Bounds on the magnetization curve of the spin-1/2 Heisenberg antiferromagnet on the rutile net, J = (1, 1)

Spins 1/2 sit on the infinite rutile net (six- and three-coordinated sites). Its 3D cell has six sites (A1, A2, B1 to B4), and B3(−1,1,0) is B3 shifted by (−1,1,0) cells. Each cell's twelve bonds form two symmetry classes:
class 1, J₁ = 1: A1–B1, A1–B4, A2–B2, A2–B3(−1,1,0) (making three-site paths)
class 2, J₂ = 1: A1–B2, A1–B2(0,0,−1), A1–B3, A1–B3(0,0,−1), A2–B1(−1,0,0), A2–B1(−1,0,1), A2–B4(0,1,0), A2–B4(0,1,1) (making one-dimensional strands)
H = Σ J Sᵢ·Sⱼ − h Σ Sᶻᵢ counts each bond once, with ħ = 1. Bound the ground-state energy per site e at every h ≥ 0, and the field h* at which all spins become polarized.

Decimal bounds and ranges are rounded outwards (lower ends down, upper ends up). Gaps come from the rounded bounds.

Let c₁, c₂ be the mean of ⟨S·S⟩ over each class, and m that of ⟨Sᶻ⟩, which by site letter is m = (1/3)m(A) + (2/3)m(B). Then e = (2/3)c₁ + (4/3)c₂ − hm. A piece with total spin T has Tᶻ ≤ T, so any rising line under its levels, plotted against T, is an operator inequality in Tᶻ. Averaged over the piece's symmetry copies, it holds for these means in any state. S₁, S₂, … are a piece's spins as listed, and a sum of spins shares its letter with its quantum number.

The bond A1–B1 has levels −3/4, 1/4 at T = 0, 1, so c₁ ≥ max[−3/4, m(A) + m(B) − 3/4].
The bond A1–B2 likewise gives c₂ ≥ max[−3/4, m(A) + m(B) − 3/4].
(a) On the six-arm star {A1, B1, B2, B3, B4, B2(0,0,−1), B3(0,0,−1)}, K = S₂+…+S₇ and T = S₁+K give S₁·K = (1/2)T(T+1) − (1/2)K(K+1) − 3/8. Its lowest level for each T is −1, −3/2, −2, 3/2 at T = 1/2, 3/2, 5/2, 7/2, and Tᶻ averages to m(A) + 6m(B). So
  2c₁ + 4c₂ ≥ max[−2, (7/2)m(A) + 21m(B) − 43/4].
(b) On the three-arm star {A1, B1, B2, B4}, K = S₂+S₃+S₄ and T = S₁+K give S₁·K = (1/2)T(T+1) − (1/2)K(K+1) − 3/8. Its lowest level for each T is −3/4, −5/4, 3/4 at T = 0, 1, 2, and Tᶻ averages to m(A) + 3m(B). So
  2c₁ + c₂ ≥ max[−5/4, 2m(A) + 6m(B) − 13/4].
(c) On the square {A1, A1(0,0,1), B2, B3} (opposite corners first), K = S₁+S₂, L = S₃+S₄ and T = K+L give K·L = (1/2)T(T+1) − (1/2)L(L+1) − (1/2)K(K+1). Its lowest level for each T is −2, −1, 1 at T = 0, 1, 2, and Tᶻ averages to 2m(A) + 2m(B). So
  4c₂ ≥ max[−2, 2m(A) + 2m(B) − 2, 4m(A) + 4m(B) − 3].

Minimizing e under these, with c₁ ≤ 1/4, c₂ ≤ 1/4, |m(A)| ≤ 1/2 and |m(B)| ≤ 1/2, gives a broken line:
h | optimal c₁, c₂ | optimal m(A), m(B) | e ≥
0 to 32/9 | −3/8, −5/16 | 1/64, 23/64 | −2/3 − (47/192)h
32/9 to 4 | −1/4, −1/4 | 1/8, 3/8 | −1/2 − (7/24)h
4 to 49/10 | −1/9, −1/4 | 1/18, 4/9 | −11/27 − (17/54)h
above 49/10 | 1/4, 1/4 | 1/2, 1/2 | 1/2 − (1/2)h
As e is concave in h, and its slope is at least −1/2, only the corners need proof, each by a positive combination of the inequalities:
  h = 0: e = (2/3)(c₁ + 2c₂) ≥ −2/3
  h = 32/9: e = (2/27)(c₁ − m(A) − m(B)) + (8/27)(2c₁ + c₂ − 2m(A) − 6m(B)) + (14/27)(2c₂ − m(A) − m(B)) ≥ −1/18 − 26/27 − 14/27 = −83/54
  h = 4: e = (1/3)(c₂ − m(A) − m(B)) + (1/3)(2c₁ + c₂ − 2m(A) − 6m(B)) + (1/3)(2c₂ − m(A) − m(B)) ≥ −1/4 − 13/12 − 1/3 = −5/3
  h = 49/10: e = (14/15)(c₂ − m(A) − m(B)) + (1/90)(4c₁ + 8c₂ − 7m(A) − 42m(B)) + (14/45)(2c₁ + c₂ − 2m(A) − 6m(B)) ≥ −7/10 − 43/180 − 91/90 = −39/20

Trial states give upper bounds. In the cone state the spins have azimuth 0° at A1, 0° at A2, 180° at B1, 180° at B2, 180° at B3, 180° at B4 in every cell, and one polar angle θ. So e ≤ −(1/2) sin²θ + (1/2) cos²θ − (1/2)h cos θ, which is least at cos θ = (1/4)h, up to 1.
State 1 has A1 and A2 down and the rest up: c₁ = −1/4, c₂ = −1/4 and m = 1/6, so e ≤ −1/2 − (1/6)h.
State 2 has all spins up: c₁ = 1/4, c₂ = 1/4 and m = 1/2, so e ≤ 1/2 − (1/2)h.

The pieces are added one at a time below. Gaps are relative to 0.500, the size of the trial energy at h = 0. The last column is what the inequalities allow once e is at most the trial energy, before that is rounded.
h | e ≥ from bonds | with (a) | with (b) | with (c) | e ≤ | gap | m over its saturated value
0 | −1.500 | −0.667 | −0.667 | −0.667 | −0.500 (state 1) | 33% | ≤ 0.59
1 | −1.667 | −0.945 | −0.929 | −0.912 | −0.666 (state 1) | 49% | ≤ 0.66
2 | −1.834 | −1.223 | −1.191 | −1.157 | −0.833 (state 1) | 65% | 0.16 to 0.78
3 | −2.000 | −1.500 | −1.453 | −1.402 | −1.062 (cone) | 68% | 0.26 to 0.94
4 | −2.167 | −1.778 | −1.715 | −1.667 | −1.500 (state 2) | 33% | 0.41 to 1.00

Above h = 49/10 the lower bound equals the polarized state's energy, so h* ≤ 49/10. The cone is lower than that state up to h = 4. Small tilts εu, with u = 2, 2, −1, −1, −1, −1 on A1, A2, B1, B2, B3, B4, do better. As Σ(uᵢ − uⱼ)² is 36 and 72 by class, they change a cell's energy by ε²/2 times hΣSᵢuᵢ² − ΣJSᵢSⱼ(uᵢ − uⱼ)² = 6h − 27, which is negative for h < 9/2. So 4.500 ≤ h* ≤ 4.900.